Consistent marginals for the spin-½ XXZ chain with a three-spin term

Each site n ∈ ℤ has a spin Sₙ of length ½ (ħ = 1), and

H = Σₙ [SˣₙSˣₙ₊₁ + SʸₙSʸₙ₊₁ + 2 SᶻₙSᶻₙ₊₁ + 0.5 (SˣₙSᶻₙ₊₁Sˣₙ₊₂ + SʸₙSᶻₙ₊₁Sʸₙ₊₂)].

Bound the ground-state energy per site, e, by requiring a cluster's density matrix to look translation invariant.

Gaps and percentages come from the printed, rounded numbers, unless stated otherwise.

On S₁S₂S₃, sharing each term equally among its copies gives

K = (1/2) (Sˣ₁Sˣ₂ + Sʸ₁Sʸ₂ + Sˣ₂Sˣ₃ + Sʸ₂Sʸ₃ + Sˣ₁Sᶻ₂Sˣ₃ + Sʸ₁Sᶻ₂Sʸ₃) + Sᶻ₁Sᶻ₂ + Sᶻ₂Sᶻ₃,

whose translates add up to H. The sectors of K begin at 0.5 for total Sᶻ = −3/2 (1 state), −(5 + √41)/16 ≈ −0.7127 for −½ (3), −0.659 for ½ (3) and 0.5 for 3/2 (1). So e ≥ −0.7127 (bounds are verified and rounded outwards). Averaged over translations, the true state has the same reduced density matrix (marginal) on S₁S₂ and S₂S₃, and minimizing ⟨K⟩ under that condition raises the bound to −0.6897. To see what matters, each row below requires one more operator to have the same mean on all its copies in the cluster. Each was picked for its gain and simplicity, from up to 13 tried at that step.

operator | copies' means in the previous optimal density matrix | e ≥ | part of the full gain so far
Sᶻₙ | −0.37, 0.23, −0.37 | −0.6897 | 100%

The multipliers of these conditions add terms that cancel between translates. Rounded, they give the certificate

K′ = 0.5 (Sˣ₁Sˣ₂ + Sʸ₁Sʸ₂) + 0.5 (Sˣ₂Sˣ₃ + Sʸ₂Sʸ₃) + Sᶻ₁Sᶻ₂ + Sᶻ₂Sᶻ₃ + 0.5 (Sˣ₁Sᶻ₂Sˣ₃ + Sʸ₁Sᶻ₂Sʸ₃) − 0.02 Sᶻ₁ + 0.04 Sᶻ₂ − 0.02 Sᶻ₃.

On ↑↑↓, ↑↓↑, ↓↑↑ the matrix is [[0.02, 0.25, 0.125], [0.25, −0.54, 0.25], [0.125, 0.25, 0.02]]. The sectors of K′ begin at 0.5 for total Sᶻ = −3/2, −0.68955 for −½, −0.68975 for ½ and 0.5 for 3/2. So e ≥ −0.6898. The last row's −0.6897 uses the multipliers before rounding, in a separate certificate.

On S₁…S₅, equal shares give −0.6729, and equal marginals on S₁…S₄ and S₂…S₅ give −0.6427.

operator | copies' means in the previous optimal density matrix | e ≥ | part of the full gain so far | lost if only this row is dropped (from unrounded values)
SˣₙSˣₙ₊₁ + SʸₙSʸₙ₊₁ | −0.36, −0.21, −0.21, −0.36 | −0.6529 | 66% | 9%
Sᶻₙ | −0.40, 0.31, −0.31, 0.31, −0.40 | −0.6482 | 82% | 5%
SᶻₙSᶻₙ₊₁ | −0.202, −0.187, −0.187, −0.202 | −0.6446 | 94% | 15%
SᶻₙSˣₙ₊₁Sˣₙ₊₂ + SᶻₙSʸₙ₊₁Sʸₙ₊₂ | 0.012, 0.009, 0.019 | −0.6428 | 99.7% | 6%

Rounded, the multipliers of these conditions give

K″ = 0.18 (Sˣ₁Sˣ₂ + Sʸ₁Sʸ₂) + 0.33 (Sˣ₂Sˣ₃ + Sʸ₂Sʸ₃) + 0.29 (Sˣ₃Sˣ₄ + Sʸ₃Sʸ₄) + 0.2 (Sˣ₄Sˣ₅ + Sʸ₄Sʸ₅) + 0.3 Sᶻ₁Sᶻ₂ + 0.66 Sᶻ₂Sᶻ₃ + 0.79 Sᶻ₃Sᶻ₄ + 0.25 Sᶻ₄Sᶻ₅ + 0.17 (Sˣ₁Sᶻ₂Sˣ₃ + Sʸ₁Sᶻ₂Sʸ₃) + 0.16 (Sˣ₂Sᶻ₃Sˣ₄ + Sʸ₂Sᶻ₃Sʸ₄) + 0.17 (Sˣ₃Sᶻ₄Sˣ₅ + Sʸ₃Sᶻ₄Sʸ₅) − 0.2 Sᶻ₁ − 0.25 Sᶻ₂ + 0.2 Sᶻ₃ + 0.24 Sᶻ₄ + 0.01 Sᶻ₅ − 0.38 (Sᶻ₁Sˣ₂Sˣ₃ + Sᶻ₁Sʸ₂Sʸ₃) − 0.07 (Sᶻ₂Sˣ₃Sˣ₄ + Sᶻ₂Sʸ₃Sʸ₄) + 0.45 (Sᶻ₃Sˣ₄Sˣ₅ + Sᶻ₃Sʸ₄Sʸ₅).

The lowest sectors of K″ begin at −0.642 for total Sᶻ = −½, −0.6434 for ½ and −0.503 for 3/2. So e ≥ −0.6434. The last row's −0.6428 uses the multipliers before rounding, and the full −0.6427 uses all the conditions, in separate certificates.

Matrix-product states of bond dimension χ give e ≤ −0.611 (χ = 2), −0.616 (χ = 4) and −0.617 (χ = 8 to 32). The best product state found has −0.500, so the correlation energy is about 0.117. The table's three lower bounds impose no condition, equal means for the terms of H, and equal marginals. The gap from the third to −0.617 is given relative to the correlation energy.

cluster | states | no condition | terms of H | marginals | gap | time
S₁S₂S₃ | 8 | −0.7127 | −0.7127 | −0.6897 | 62% | 0.5 s
S₁…S₄ | 16 | −0.730 | −0.685 | −0.684 | 57% | 0.05 s
S₁…S₅ | 32 | −0.6729 | −0.6446 | −0.6427 | 22% | 0.06 s
S₁…S₆ | 64 | −0.680 | −0.644 | −0.6427 | 22% | 0.07 s
S₁…S₇ | 128 | −0.658 | −0.631 | −0.630 | 11% | 0.2 s
S₁…S₈ | 256 | −0.660 | −0.631 | −0.630 | 11% | 2 s

Hence −0.630 ≤ e ≤ −0.617. The lower bound comes from the marginals on S₁…S₈, by a separate certificate that is not printed. On S₁…S₈, operators outside H close 7% of the gap left at −0.631.

uncertified mean | optimum on 3 spins | on 8 | trial state
SˣₙSˣₙ₊₁ + SʸₙSʸₙ₊₁ | −0.294 | −0.243 | −0.219
SᶻₙSᶻₙ₊₁ | −0.191 | −0.193 | −0.199
SˣₙSᶻₙ₊₁Sˣₙ₊₂ + SʸₙSᶻₙ₊₁Sʸₙ₊₂ | −0.027 | −0.0002 | −0.0002
Sᶻₙ | −0.027 | 0.000 | 0.000

The optimum has entropy 0.98 bits on S₁S₂S₃ but 1.20 on S₁S₂, a drop that no translation-invariant state can have. On S₁…S₈ the drop is 1.0 bits.